H₄³⁺ as a long rectangle, lowest π state: a lower bound from the local energy of a combination of Slater functions

An electron moves around these fixed nuclei, with positions (x, y, z) in bohr:
  1: charge 1 at (1.4, 0.7, 0)
  2: charge 1 at (1.4, −0.7, 0)
  3: charge 1 at (−1.4, 0.7, 0)
  4: charge 1 at (−1.4, −0.7, 0)
E is the lowest level that is odd in z. In atomic units, without the constant repulsion between the nuclei, H = −∇²/2 + V, where V is the sum over the nuclei of −(charge)/(distance from the nucleus). The lowest such state is χ = z times a positive function, as it has no nodes beyond those that its symmetry forces. Since ∇²χ = 0, ∇²(χf) = χΔf, where Δf = ∇²f + 2∇χ·∇f/χ.
A variational calculation with many Gaussians gives E ≈ −1.1371 (computed). The task is to prove a lower bound without a basis set.

Terms that are alike share a coefficient, and are written as sums:
  Σ is over all the nuclei
  Σ_K is over the pairs (1, 2) and (3, 4), 1.4 apart
  Σ_L is over the pairs (1, 3) and (2, 4), 2.8 apart
  Σ_M is over the pairs (1, 4) and (2, 3), 3.1 apart
Inside a sum, a is the electron's distance from the first nucleus and b from the second. So |∇a| = 1 and Δa = 4/a, and c = ∇a·∇b is the cosine of the angle between the directions to the two nuclei. Also r² = x² + y² + z².

For a positive function P, which may have cusps but no kink across a surface, the local energy of φ = χP is
  W = Hφ/φ = V − ΔP/(2P).
For any state ψ of this symmetry, integration by parts gives ⟨ψ|H − W|ψ⟩ = ∫|∇ψ − ψ∇φ/φ|²/2 ≥ 0, so E ≥ inf W (Barta's inequality). If P is a linear combination of fixed functions, W ≥ a given bound is one linear constraint on the coefficients for each point, so the best bound comes from linear programs, and needs no integrals. Only a few constraints are active. Adding a multiple of f to P changes W at the rate ((V − W)f − Δf/2)/P. The sum of these rates, weighted by the active constraints' Lagrange multipliers, is the rate at which the best bound starts to change, so it gives the coefficient's sign. The exception is an f that outgrows P far away, as a negative coefficient would then make P negative. Limits are for ε → 0⁺. Where W diverges, the constraint is that its leading coefficient is not negative, and the rates are those of that coefficient. The rates use the printed coefficients. Multipliers and optimized values are only computed. The multipliers add up to 1, apart from those where W diverges, and negligible ones are left out. “Proved” means that P > 0 and W ≥ the bound were verified for all configurations by interval arithmetic on boxes, with 1/r as a coordinate far away, and with each pole bounded through its coefficient. Proved bounds are rounded down, and the gaps and their percentages come from the bounds and E as printed.

Far away, W tends to −k²/2 if P falls off as exp(−kr), so the bound can only approach E if k ≤ √(−2E) ≈ 1.51. Start with equal orbitals on all the nuclei, P = Σ(exp(−1.3a)). At a nucleus, W has a pole with coefficient 2.6/P minus the charge. For one nucleus of each kind:
  nucleus 1: P ≈ 1.205, coefficient 1.158
No pole is negative, and E ≥ −1.74 is proved, which leaves a gap of 0.60 to the computed E. W is lowest at (0, 0, 0), 1.6 from nuclei 1, 2, 3 and 4, which is constraint (1).

Each new term comes from a scan of simple ones, with exponents and constants sized from the variational calculation. Every candidate in turn is added, with all the coefficients roughly optimized, and is set aside if that fails or makes them very large. One of the rest is picked by how close its bound comes to the computed E, with a penalty for a long formula. The other candidates shown are sampled afterwards, favouring those that gain, but leaving out any that beat it or nearly tie. Pairs of the candidates shown are tried too, though some may be skipped. A pair is kept only if it looks clearly better than those tried that include the term picked and have no tiny coefficient. The search also tries dropping a term that it added earlier. These tries are reported only when they are adopted.

Round 1. About 70 candidates are tried for a term βf, including these:
  f = Σ_M((a − b) exp(−1.3a) + (b − a) exp(−1.3b)), Δf = Σ_M((4/a − 5.2(a − b)/a − 4/b + 2.6(c − 1) + 1.69(a − b)) exp(−1.3a) + (−4/a + 4/b − 5.2(b − a)/b + 2.6(c − 1) + 1.69(b − a)) exp(−1.3b)).
  f = Σ(exp(−2a)), Δf = Σ((4 − 8/a) exp(−2a)).
  f = exp(−2√(3 + r²)), Δf = (4r²/(3 + r²) + 2r²/((3 + r²)√(3 + r²)) − 10/√(3 + r²)) exp(−2√(3 + r²)).
  f = Σ(a³ exp(−1.3a)), Δf = Σ((18a − 13a² + 1.69a³) exp(−1.3a)). It outgrows P far away, so β ≥ 0.
  f = Σ_M(exp(−0.65a − 0.65b)), Δf = Σ_M((−2.6/a − 2.6/b + 0.845(1 + c)) exp(−0.65a − 0.65b)).
  f = Σ_M((a − b)² exp(−0.65a − 0.65b)), Δf = Σ_M((8(a − b)/a − 2.6(a − b)²/a − 8(a − b)/b − 2.6(a − b)²/b + 4(1 − c) + 0.845(1 + c)(a − b)²) exp(−0.65a − 0.65b)).
  f = Σ_M(exp(−0.65a − 0.65b)/(a + b)), Δf = Σ_M((−2.6/(a(a + b)) − 2.6/(b(a + b)) + 0.845(1 + c)/(a + b) − 4/(a(a + b)²) − 4/(b(a + b)²) + 2.6(1 + c)/(a + b)² + 4(1 + c)/(a + b)³) exp(−0.65a − 0.65b)).
With all the coefficients optimized again:
  f | rate at (1) | best β | bound
  Σ_M((a − b) exp(−1.3a) + (b − a) exp(−1.3b)) | 2.6 | 0.19 | −1.25
  Σ(exp(−2a)) | −0.087 | −0.48 | −1.69
  exp(−2√(3 + r²)) | 0.12 | 14 | −1.31
  Σ(a³ exp(−1.3a)) | −4.5 | no gain (meaning under about 1% of what is left to gain)
  Σ_M(exp(−0.65a − 0.65b)) | 0.42 | 4.2 | −1.21
  Σ_M((a − b)² exp(−0.65a − 0.65b)) | −2 | −0.25 | −1.33
  Σ_M(exp(−0.65a − 0.65b)/(a + b)) | 0.27 | 27 | −1.27
Keep Σ_M(exp(−0.65a − 0.65b)), so that P = Σ(exp(−1.3a)) + β Σ_M(exp(−0.65a − 0.65b)).
With β = 4, E ≥ −1.214 is proved, which leaves a gap of 0.077.
At the optimum, the active constraint is:
  (1) (1.1, 0, 0.8), 1.1 from nuclei 1 and 2: multiplier 1

Round 2. About 70 candidates are tried for a term γf, including these:
  f = Σ_M(b² exp(−1.3a) + a² exp(−1.3b)), Δf = Σ_M((10 − 5.2b²/a + 1.69b² − 5.2bc) exp(−1.3a) + (10 − 5.2a²/b + 1.69a² − 5.2ac) exp(−1.3b)). It outgrows P far away, so γ ≥ 0.
  f = Σ(a² exp(−1.3a)), Δf = Σ((10 − 10.4a + 1.69a²) exp(−1.3a)). It outgrows P far away, so γ ≥ 0.
  f = x² exp(−1.3√(3 + r²))/(3 + r²), Δf = (2/(3 + r²) − 11.7x²/((3 + r²)√(3 + r²)) − 18x²/(3 + r²)² + 1.69r²x²/(3 + r²)² + 6.5r²x²/((3 + r²)²√(3 + r²)) + 8r²x²/(3 + r²)³) exp(−1.3√(3 + r²)).
  f = Σ_L((a² − b²) exp(−2a) + (b² − a²) exp(−2b)), Δf = Σ_L((−16a + 8b²/a + 4a² − 4b² + 8bc) exp(−2a) + (8a²/b − 16b − 4a² + 8ac + 4b²) exp(−2b)).
  f = Σ_K((a − b)² exp(−0.65a − 0.65b)), Δf = Σ_K((8(a − b)/a − 2.6(a − b)²/a − 8(a − b)/b − 2.6(a − b)²/b + 4(1 − c) + 0.845(1 + c)(a − b)²) exp(−0.65a − 0.65b)).
  f = Σ_L((a² − b²) exp(−4a) + (b² − a²) exp(−4b)), Δf = Σ_L((−32a + 16b²/a + 16a² − 16b² + 16bc) exp(−4a) + (16a²/b − 32b − 16a² + 16ac + 16b²) exp(−4b)).
With all the coefficients optimized again:
  f | rate at (1) | best γ | bound
  Σ_M(b² exp(−1.3a) + a² exp(−1.3b)) | −2.4 | no gain
  Σ(a² exp(−1.3a)) | −1.1 | no gain
  x² exp(−1.3√(3 + r²))/(3 + r²) | 0.014 | 0.66 | −1.207
  Σ_L((a² − b²) exp(−2a) + (b² − a²) exp(−2b)) | 0.22 | 0.012 | −1.209
  Σ_K((a − b)² exp(−0.65a − 0.65b)) | −0.32 | −0.30 | −1.182
  Σ_L((a² − b²) exp(−4a) + (b² − a²) exp(−4b)) | 0.38 | 0.023 | −1.205
Keep Σ_K((a − b)² exp(−0.65a − 0.65b)), so that P = Σ(exp(−1.3a)) + β Σ_M(exp(−0.65a − 0.65b)) + γ Σ_K((a − b)² exp(−0.65a − 0.65b)).
With γ = −0.3 and β = 8.3, E ≥ −1.183 is proved, which leaves a gap of 0.046.
At the optimum, the active constraints are:
  (1) (0.3, 1.8, 0), 1.6 from nucleus 1: multiplier 0.76
  (2) (1.7, 0, 0.9), 1.2 from nuclei 1 and 2: multiplier 0.24

Round 3. About 70 candidates are tried for a term δf, including these:
  f = Σ(a² exp(−4a)), Δf = Σ((10 − 32a + 16a²) exp(−4a)).
  f = y² exp(−2√(3 + r²)), Δf = (2 + 4r²y²/(3 + r²) + 2r²y²/((3 + r²)√(3 + r²)) − 18y²/√(3 + r²)) exp(−2√(3 + r²)).
  f = z² exp(−1.3√(10 + r²))/(10 + r²), Δf = (6/(10 + r²) − 11.7z²/((10 + r²)√(10 + r²)) − 18z²/(10 + r²)² + 1.69r²z²/(10 + r²)² + 6.5r²z²/((10 + r²)²√(10 + r²)) + 8r²z²/(10 + r²)³) exp(−1.3√(10 + r²)).
  f = Σ_L((a − b) exp(−1.3a) + (b − a) exp(−1.3b)), Δf = Σ_L((4/a − 5.2(a − b)/a − 4/b + 2.6(c − 1) + 1.69(a − b)) exp(−1.3a) + (−4/a + 4/b − 5.2(b − a)/b + 2.6(c − 1) + 1.69(b − a)) exp(−1.3b)).
  f = Σ(a² exp(−2a)), Δf = Σ((10 − 16a + 4a²) exp(−2a)).
  f = Σ_K(ab exp(−2a − 2b)), Δf = Σ_K((4a/b + 4b/a − 12a − 12b + 2c + 8ab − 4ac − 4bc + 8abc) exp(−2a − 2b)).
With all the coefficients optimized again:
  f | rates at (1), (2) | weighted sum | best δ | bound
  Σ(a² exp(−4a)) | −0.00511, 0.0155 | −0.00016 | no gain
  y² exp(−2√(3 + r²)) | 0.028, −0.0041 | 0.020 | 0.97 | −1.166
  z² exp(−1.3√(10 + r²))/(10 + r²) | −0.0019, −0.0011 | −0.0017 | −12 | −1.161
  Σ_L((a − b) exp(−1.3a) + (b − a) exp(−1.3b)) | 0.31, −0.35 | 0.15 | 0.097 | −1.163
  Σ(a² exp(−2a)) | 0.027, −0.012 | 0.018 | 0.065 | −1.181
  Σ_K(ab exp(−2a − 2b)) | −0.0021, 0.016 | 0.0022 | 1.4 | −1.181
Keep z² exp(−1.3√(10 + r²))/(10 + r²), so that P = Σ(exp(−1.3a)) + β Σ_M(exp(−0.65a − 0.65b)) + γ Σ_K((a − b)² exp(−0.65a − 0.65b)) + δz² exp(−1.3√(10 + r²))/(10 + r²).
With δ = −12, γ = −0.3 and β = 7.6, E ≥ −1.162 is proved, which leaves a gap of 0.025.
At the optimum, the active constraints are:
  (1) (0.4, 1.7, 0), 1.4 from nucleus 1: multiplier 0.38
  (2) (1.6, 0.5, 1.2), 1.2 from nucleus 1: multiplier 0.35
  (3) (0, 0, 2.9), 3.3 from nuclei 1, 2, 3 and 4: multiplier 0.27

Round 4. So far k = 1.3. Try other values in P = Σ(exp(−ka)) + β Σ_M(exp(−0.5ka − 0.5kb)) + γ Σ_K((a − b)² exp(−0.5ka − 0.5kb)) + δz² exp(−k√(10 + r²))/(10 + r²), optimizing the coefficients for each:
  k = 1: −1.4647
  k = 1.2: −1.2002
  k = 1.3: −1.1609
  k = 1.4: −1.1845
  k = 1.5: −1.2500
So k stays at 1.3.

Round 5. About 70 candidates are tried for a term ηf, including these:
  f = Σ_M(exp(−0.65a − 0.65b)/(a + b)).
  f = Σ(a exp(−4a)), Δf = Σ((4/a − 24 + 16a) exp(−4a)).
  f = Σ_M(exp(−2a − 2b)), Δf = Σ_M((−8/a − 8/b + 8 + 8c) exp(−2a − 2b)).
  f = Σ(a exp(−2a)), Δf = Σ((4/a − 12 + 4a) exp(−2a)).
With all the coefficients optimized again:
  f | rates at (1), (2), (3) | weighted sum | best η | bound
  Σ_M(exp(−0.65a − 0.65b)/(a + b)) | 0.00044, −0.0033, −0.0019 | −0.0015 | −2.4 | −1.1585
  Σ(a exp(−4a)) | −0.0082, −0.0085, −0.00047 | −0.0062 | −0.33 | −1.1595
  Σ_M(exp(−2a − 2b)) | −0.00031, −0.00032, −0.000059 | −0.00025 | −19 | −1.1562
  Σ(a exp(−2a)) | 0.013, 0.065, −0.031 | 0.019 | 0.17 | −1.1585
Keep Σ_M(exp(−2a − 2b)), so that P = Σ(exp(−1.3a)) + β Σ_M(exp(−0.65a − 0.65b)) + γ Σ_K((a − b)² exp(−0.65a − 0.65b)) + δz² exp(−1.3√(10 + r²))/(10 + r²) + η Σ_M(exp(−2a − 2b)).
With η = −19, δ = −11.4, γ = −0.3 and β = 7.7, E ≥ −1.1569 is proved, which leaves a gap of 0.020.
At the optimum, the active constraints are:
  (1) (0.4, 1.7, 0), 1.4 from nucleus 1: multiplier 0.36
  (2) (1.6, 0.5, 1.2), 1.2 from nucleus 1: multiplier 0.32
  (3) (0, 0, 2.9), 3.3 from nuclei 1, 2, 3 and 4: multiplier 0.27
  (4) (0.8, 0.4, 0), 0.67 from nucleus 1: multiplier 0.05

Round 6. About 70 candidates are tried for a term ζf, including these:
  f = Σ_L((a² − b²) exp(−2a) + (b² − a²) exp(−2b)).
  f = Σ_M((a + b) exp(−0.65a − 0.65b)), Δf = Σ_M((4/a − 2.6(a + b)/a + 4/b − 2.6(a + b)/b − 2.6(1 + c) + 0.845(1 + c)(a + b)) exp(−0.65a − 0.65b)). It outgrows P far away, so ζ ≥ 0.
  f = Σ_L((a − b) exp(−1.3a) + (b − a) exp(−1.3b)).
One more from the sample is left out, because its weighted sum of rates is unreliable.
With all the coefficients optimized again:
  f | rates at (1), (2), (3), (4) | weighted sum | best ζ | bound
  Σ_L((a² − b²) exp(−2a) + (b² − a²) exp(−2b)) | 0.61, −0.37, 0.11, 0.43 | 0.15 | 0.0070 | −1.1557
  Σ_M((a + b) exp(−0.65a − 0.65b)) | −0.0384, −0.0691, 0.146, −0.288 | −0.011 | no gain
  Σ_L((a − b) exp(−1.3a) + (b − a) exp(−1.3b)) | 0.32, −0.23, 0.10, −0.065 | 0.065 | 0.067 | −1.1525
Keep Σ_L((a − b) exp(−1.3a) + (b − a) exp(−1.3b)), so that P = Σ(exp(−1.3a)) + β Σ_M(exp(−0.65a − 0.65b)) + γ Σ_K((a − b)² exp(−0.65a − 0.65b)) + δz² exp(−1.3√(10 + r²))/(10 + r²) + η Σ_M(exp(−2a − 2b)) + ζ Σ_L((a − b) exp(−1.3a) + (b − a) exp(−1.3b)).
With ζ = 0.07, η = −11, δ = −5, γ = −0.244 and β = 4.64, E ≥ −1.153 is proved, which leaves a gap of 0.016.
At the optimum, the active constraints are:
  (1) (1.5, 0.6, 1.3), 1.3 from nucleus 1: multiplier 0.38
  (2) (0, 0, 2.3), 2.8 from nuclei 1, 2, 3 and 4: multiplier 0.34
  (3) (0, 1.7, 0), 1.7 from nuclei 1 and 3: multiplier 0.19
  (4) (2.3, 0.9, 0), 0.92 from nucleus 1: multiplier 0.05
  (5) (0.4, 0, 0), 1.2 from nuclei 1 and 2: multiplier 0.04

Round 7. About 70 candidates are tried for a term κf, including these:
  f = exp(−2√(10 + r²)), Δf = (4r²/(10 + r²) + 2r²/((10 + r²)√(10 + r²)) − 10/√(10 + r²)) exp(−2√(10 + r²)).
  f = Σ_K(b² exp(−1.3a) + a² exp(−1.3b)), Δf = Σ_K((10 − 5.2b²/a + 1.69b² − 5.2bc) exp(−1.3a) + (10 − 5.2a²/b + 1.69a² − 5.2ac) exp(−1.3b)). It outgrows P far away, so κ ≥ 0.
  f = Σ_L((a² − b²) exp(−2a) + (b² − a²) exp(−2b)).
  f = Σ(a exp(−1.3a)), Δf = Σ((4/a − 7.8 + 1.69a) exp(−1.3a)). It outgrows P far away, so κ ≥ 0.
  f = Σ_M(exp(−a − b)), Δf = Σ_M((−4/a − 4/b + 2 + 2c) exp(−a − b)).
With all the coefficients optimized again:
  f | rates at (1), (2), (3), (4), (5) | weighted sum | best κ | bound
  exp(−2√(10 + r²)) | −0.000096, 0.00025, 0.00016, −0.00032, 0.000011 | 0.000063 | 78 | −1.1491
  Σ_K(b² exp(−1.3a) + a² exp(−1.3b)) | −0.86, −0.062, 0.11, −0.12, −1.5 | −0.39 | no gain
  Σ_L((a² − b²) exp(−2a) + (b² − a²) exp(−2b)) | −0.22, 0.25, 0.85, −7.1, 1.2 | −0.14 | −0.0025 | −1.1523
  Σ(a exp(−1.3a)) | −0.028, 0.011, −0.080, −0.15, −0.31 | −0.042 | no gain
  Σ_M(exp(−a − b)) | −0.0045, −0.0048, 0.0018, −0.0094, 0.056 | −0.0012 | −0.58 | −1.1521
Keep exp(−2√(10 + r²)), so that P = Σ(exp(−1.3a)) + β Σ_M(exp(−0.65a − 0.65b)) + γ Σ_K((a − b)² exp(−0.65a − 0.65b)) + δz² exp(−1.3√(10 + r²))/(10 + r²) + η Σ_M(exp(−2a − 2b)) + ζ Σ_L((a − b) exp(−1.3a) + (b − a) exp(−1.3b)) + κ exp(−2√(10 + r²)).
With κ = 80, ζ = 0.09, η = −2.7, δ = −2.8, γ = −0.226 and β = 2.51, E ≥ −1.1494 is proved, which leaves a gap of 0.012.

In all, P = Σ(exp(−1.3a)) + 2.51 Σ_M(exp(−0.65a − 0.65b)) − 0.226 Σ_K((a − b)² exp(−0.65a − 0.65b)) − 2.8z² exp(−1.3√(10 + r²))/(10 + r²) − 2.7 Σ_M(exp(−2a − 2b)) + 0.09 Σ_L((a − b) exp(−1.3a) + (b − a) exp(−1.3b)) + 80 exp(−2√(10 + r²))
gives E ≥ −1.1494. The gap is 1.1% of the binding energy, −E.